Bottom of the lowest band, from local energies, in a simple cubic lattice with space group Pa3̄

A particle in the infinite continuum has H = −∇² + V, where

V = 2 C₁ + 0.6 C₂ + 0.4 C₃
C₁ = cos x cos y cos z
C₂ = cos 2x + cos 2y + cos 2z
C₃ = cos(2x + y) − cos(2x − y) + cyclic

Lengths are in units of a/2π and energies of (2πħ/a)²/2m, for a cube of side a. Reciprocal vectors G = (h, j, l) have integer entries, and |G|² = h² + j² + l². Bound the least energy E₀, which is measured from V's mean. “+ cyclic” adds the two images, under x → y → z → x, of all the terms before it in its sum.

Bounds are rounded outwards (lower ones down, upper ones up). Percentages come from the printed numbers.

Term by term V ≥ −(2×1 + 0.6×3 + 0.4×6) = −6.2, and subdividing the cell proves V ≥ v = −2.75. To improve on E₀ ≥ −2.75, write H = (∇ + ∇S)†·(∇ + ∇S) + ε, with S real and periodic. Here ε = V + ∇²S − |∇S|² is the local energy of exp(−S). The first term is nonnegative and annihilates exp(−S), so min ε ≤ E₀ ≤ max ε (Barta).

Build S from C₁, C₂ and C₃. Each symmetrized wave C below has −∇²C = tC, so its coefficient in ∇Cᵢ·∇Cⱼ is that in CᵢCⱼ times (tᵢ + tⱼ − t)/2.

wave | t | size at most
C₁ | 3 | 1
C₂ | 4 | 3
C₃ | 5 | 6
C₄ = sin 2x cos y sin z + cyclic | 6 | 3
C₅ = cos(2x + 2y) + cos(2x − 2y) + cyclic | 8 | 6
C₆ = cos 2x sin 2y sin z + cyclic | 9 | 3
C₇ = cos 3x cos y cos z + cyclic | 11 | 3
C₈ = cos 2x cos 2y cos 2z | 12 | 1
C₉ = cos(3x + 2z) − cos(3x − 2z) + cyclic | 13 | 6
C₁₀ = sin 3x sin 2y cos z + cyclic | 14 | 3
C₁₁ = cos 3x sin y sin 2z + cyclic | 14 | 3
C₁₂ = cos 4x + cos 4y + cos 4z | 16 | 3
C₁₃ = cos(4x + y) − cos(4x − y) + cyclic | 17 | 6
C₁₄ = cos(4x + 2y) + cos(4x − 2y) + cyclic | 20 | 6

C₁² = 1/8 + (1/8) C₂ + (1/16) C₅ + (1/8) C₈, so |∇C₁|² = 3/8 + (1/8) C₂ − (1/16) C₅ − (3/8) C₈
C₁C₂ = (3/2) C₁ + (1/2) C₇, so ∇C₁·∇C₂ = 3 C₁ − C₇
C₁C₃ = −(1/2) C₄ − (1/2) C₁₀, so ∇C₁·∇C₃ = −(1/2) C₄ + (3/2) C₁₀
C₂² = 3/2 + C₅ + (1/2) C₁₂, so |∇C₂|² = 6 − 2 C₁₂
C₂C₃ = −(1/2) C₃ − 2 C₆ + (1/2) C₉ + (1/2) C₁₃, so ∇C₂·∇C₃ = −C₃ − C₉ − 2 C₁₃
C₃² = 3 − C₂ + 4 C₄ − 4 C₁₁ − C₁₂ + (1/2) C₁₄, so |∇C₃|² = 15 − 3 C₂ + 8 C₄ + 8 C₁₁ + 3 C₁₂ − (5/2) C₁₄

For S = s₁C₁ + s₂C₂ + s₃C₃, ε has mean −0.375 s₁² − 6 s₂² − 15 s₃², and its terms include C₁ times 2 − 3 s₁ − 6 s₁s₂, C₂ times 0.6 − 4 s₂ − 0.125 s₁² + 3 s₃² and C₃ times 0.4 − 5 s₃ + 2 s₂s₃.

The coefficients 2/3, 0.15 and 0.08 would make ∇²S cancel V. Tuned for a term-by-term estimate, S = 0.52 C₁ + 0.14 C₂ + 0.085 C₃ gives
ε = −0.327375 + 0.0032 C₁ + 0.027875 C₂ − 0.0012 C₃ − 0.0136 C₄ + 0.0169 C₅ + 0.1456 C₇ + 0.1014 C₈ + 0.0238 C₉ − 0.1326 C₁₀ − 0.0578 C₁₁ + 0.017525 C₁₂ + 0.0476 C₁₃ + 0.0180625 C₁₄.
The waves add up to at most 1.9350 in size, so E₀ ≥ −2.263.

Tuned for the true minimum, S = 0.38 C₁ + 0.13 C₂ + 0.072 C₃ gives
ε = −0.23331 + 0.5636 C₁ + 0.077502 C₂ + 0.05872 C₃ − 0.014112 C₄ + 0.009025 C₅ + 0.0988 C₇ + 0.05415 C₈ + 0.01872 C₉ − 0.08208 C₁₀ − 0.041472 C₁₁ + 0.018248 C₁₂ + 0.03744 C₁₃ + 0.01296 C₁₄.
At (0, 0, π), ε ≈ −0.620, and subdivision proves −0.621 ≤ ε ≤ 1.11 everywhere.

Since min ε is concave in S, it can be maximized numerically, and then proved by subdivision. The listed waves join S in order of their terms' sizes in the last ε above. The shortfall is measured from the upper end of −0.3214 ≤ E₀ ≤ −0.3213, which Ritz's method and a Schur complement give in 599 fully symmetric functions (the ground state is positive, so it has that symmetry).

waves in S | rounded coefficients of C₁, C₂, C₃ | E₀ ≥ | relative shortfall | time
C₁, C₂ and C₃ | 0.38, 0.13, 0.073 | −0.568 | 77% | 2.4 s
+ C₇, C₁₀ | 0.43, 0.13, 0.074 | −0.534 | 66% | 3.5 s
+ C₉, C₁₁, C₁₃ | 0.48, 0.14, 0.081 | −0.400 | 24% | 0.5 s
+ C₄, C₅, C₆, C₈, C₁₂, C₁₄ | 0.48, 0.14, 0.082 | −0.351 | 9.2% | 0.6 s

The dual of the first row minimizes the energy over densities subject only to the uncertainty relation ⟨−∇²⟩ ≥ (9/4) ⟨C₁⟩²/⟨3/8 + (1/8) C₂ − (1/16) C₅ − (3/8) C₈⟩ and those for other mixtures of C₁, C₂ and C₃. These means are uncertified:

mean of | relaxed density | ground state
C₁ | −0.11 | −0.08
C₂ | −0.55 | −0.37
C₃ | −0.97 | −0.53
−∇² | 0.38 | 0.27

Second-order perturbation theory gives −2²×(1/8)/3 − 0.6²×(3/2)/4 − 0.4²×3/5 ≈ −0.3977, which is provably too low, by about 24% of |E₀|.